A quantum dot of 14 unit cubes in three layers

Layer 1:
· A B C
D E F ·
G H · ·

Layer 2:
· · · I
J K · ·
L · · ·

Layer 3:
· · · ·
M · · ·
N · · ·

Layers are stacked along z, with x to the right and y up the page. Bound the lowest eigenvalue λ of the continuum −∇² in the union of A to N, with ψ = 0 on its surface. Where is the coarse lower bound's slack?

Bounds are rounded outwards (lower ones down, upper ones up). Gaps come from the printed bounds.

Enlarging the dot lowers λ, so the enclosing 4×3×3 box gives λ ≥ π²(1/16 + 1/9 + 1/9) ≥ 2.810. The ball of the same volume 14, with a radius just under 1.4952, lies lower too (Faber–Krahn), so λ ≥ π²/1.4952² ≥ 4.414. Along a wall-to-wall chord of length ℓ, the kinetic energy is at least π²/ℓ² per unit probability. Summed over the axis-parallel chords through a point, 1/ℓ² is 1/9 + 1/9 + 1/4 = 17/36 in D and E; 1/9 + 1/4 + 1/4 = 11/18 in G and J; 1/9 + 1/9 + 1 = 11/9 in A; 1/9 + 1/4 + 1 = 49/36 in B, C, F, H, L, M and N; 1/4 + 1/4 + 1 = 3/2 in K; 1/4 + 1 + 1 = 9/4 in I. So λ ≥ 17π²/36 ≥ 4.660.

A plane section, which costs at least its own lowest level (certified separately), can replace two of the chords. Each cube then pays for its section and for the chord normal to it.

normal | sections and their lower bounds | a cheapest cube | λ ≥
x | DGJLMN 3.56; AEHK 8.10; BF, CI 12.33 | D: 3.56 + π²/9 | 4.65
y | DEFJKM 4.48; ABCI, GHLN 9.35 | E: 4.48 + π²/9 | 5.57
z | ABCDEFGH 3.62; JKL 9.58; MN 12.33; I 19.73 | D: 3.62 + π²/9 | 4.71

The inscribed 1×2×3 box DGJLMN gives λ ≤ 49π²/36 ≤ 13.44. A better trial state mixes the normalized ground states of four boxes, each extended by zero: u₁ on DGJLMN (1×2×3, level 13.44), u₂ on ABEF (2×2×1, level 14.81), u₃ on DEGH (2×2×1, level 14.81) and u₄ on DEJK (2×1×2, level 14.81). Where they overlap, (∫uᵢuⱼ, ∫∇uᵢ·∇uⱼ) is (0.214, 1.30) for u₁u₃; (0.291, 1.77) for u₁u₄; (0.101, 0.500) for u₂u₃; (0.114, 0.283) for u₂u₄; (0.360, 2.67) for u₃u₄. These are rounded to the safe side, and ψ = 10u₁ + 4u₂ + 7u₃ + 8u₄ has ∫ψ² ≥ 358.792 and ∫|∇ψ|² ≤ 4064.842, so λ ≤ 11.33.

Hersch's method gives each shared face its own number p, and adds p∫ψ² over that face to the energy on one side and −p∫ψ² on the other, which changes nothing in total. Each cube then separates into intervals with these Robin coefficients at their ends (∞ at walls), and λ is at least the lowest cube's level. The table gives each interval's two coefficients and its ground state, with rounded constants and coordinates measured within the cube, and adds up the exact levels, each rounded down.

cube | x ends: ground state | y | z | level ≥
A | (∞, 1.3): sin(2.12x) | (−2.4, ∞): sinh(2.36(1−y)) | (∞, ∞): sin(πz) | 4.49 − 5.56 + 9.86 = 8.79
B | (−1.3, 2.7): sinh(1.22(1−x) + 0.49) | (−0.8, ∞): sin(0.759(1−y)) | (∞, ∞): sin(πz) | −1.48 + 0.57 + 9.86 = 8.95
C | (−2.7, ∞): sinh(2.67(1−x)) | (∞, ∞): sin(πy) | (∞, 3.3): sin(2.49z) | −7.16 + 9.86 + 6.22 = 8.92
D | (∞, −0.2): sin(1.43x) | (0.7, ∞): sin(1.92(1−y)) | (∞, 0.4): sin(1.79z) | 2.05 + 3.68 + 3.20 = 8.93
E | (0.2, 2.2): sin(1.22(1−x) + 0.51) | (1.4, 2.4): cos(1.66y − 0.70) | (∞, 1.4): sin(2.15z) | 1.49 + 2.76 + 4.61 = 8.86
F | (−2.2, ∞): sinh(2.14(1−x)) | (∞, 0.8): sin(1.96y) | (∞, ∞): sin(πz) | −4.58 + 3.83 + 9.86 = 9.11
G | (∞, 0.9): sin(1.99x) | (∞, −0.7): sin(0.921y) | (∞, 0.9): sin(1.99z) | 3.97 + 0.84 + 3.97 = 8.78
H | (−0.9, ∞): sin(0.542(1−x)) | (∞, −1.4): sinh(1.14y) | (∞, ∞): sin(πz) | 0.29 − 1.31 + 9.86 = 8.84
I | (∞, ∞): sin(πx) | (∞, ∞): sin(πy) | (−3.3, ∞): sinh(3.29(1−z)) | 9.86 + 9.86 − 10.83 = 8.89
J | (∞, 0.9): sin(1.99x) | (1.1, ∞): sin(2.06(1−y)) | (−0.4, 2.2): sin(0.753(1−z) + 0.33) | 3.97 + 4.24 + 0.56 = 8.77
K | (−0.9, ∞): sin(0.542(1−x)) | (∞, ∞): sin(πy) | (−1.4, ∞): sinh(1.14(1−z)) | 0.29 + 9.86 − 1.31 = 8.84
L | (∞, ∞): sin(πx) | (∞, −1.1): sinh(0.553y) | (−0.9, 1.5): sinh(0.793(1−z) + 0.59) | 9.86 − 0.31 − 0.63 = 8.92
M | (∞, ∞): sin(πx) | (0.7, ∞): sin(1.92(1−y)) | (−2.2, ∞): sinh(2.14(1−z)) | 9.86 + 3.68 − 4.58 = 8.96
N | (∞, ∞): sin(πx) | (∞, −0.7): sin(0.921y) | (−1.5, ∞): sinh(1.29(1−z)) | 9.86 + 0.84 − 1.66 = 9.04

Hence λ ≥ 8.77, set by J, which beats the planes' 5.57. Subdividing tightens this. Each row below uses the optimal p on its grid for the lower bound, and Rayleigh–Ritz with piecewise triquadratic functions for the upper one. Graded parts grow as 1:3:5 from both ends.

parts per side | numbers p | functions | lower | upper | gap/upper | time
1 | 18 | 37 | 8.87 | 10.32 | 14% | 10 ms
2 equal | 240 | 555 | 9.22 | 10.07 | 8.4% | 50 ms
4 equal | 2304 | 5719 | 9.56 | 9.98 | 4.2% | 0.6 s
4 graded | 2304 | 5719 | 9.66 | 9.95 | 2.9% | 0.6 s
6 graded | 8208 | 20867 | 9.78 | 9.93 | 1.5% | 4.5 s

With undivided cubes, the best p makes all 14 levels equal, and their Lagrange multipliers act as probabilities. On the best trial state the 14 inequalities have a total slack of 9.93 − 8.87 ≈ 1.1. The shares, uncertified, are:

cube | multiplier | trial probability | slack
E | 27.1% | 24.1% | 35.7%
D | 17.6% | 23.4% | 10.2%
J | 17.2% | 17.8% | 20.6%
G | 10.8% | 11.9% | 12.3%
K | 8.7% | 7.2% | 7.2%
L | 6.9% | 6.5% | 4.5%
H | 5.5% | 5.2% | 5.1%
A | 2.2% | 1.2% | 2.6%
F | 1.7% | 1.0% | 1.2%
M | 0.9% | 0.8% | 0.4%
B | 0.9% | 0.4% | 0.1%
the other three together | 0.5% | 0.5% | 0.1%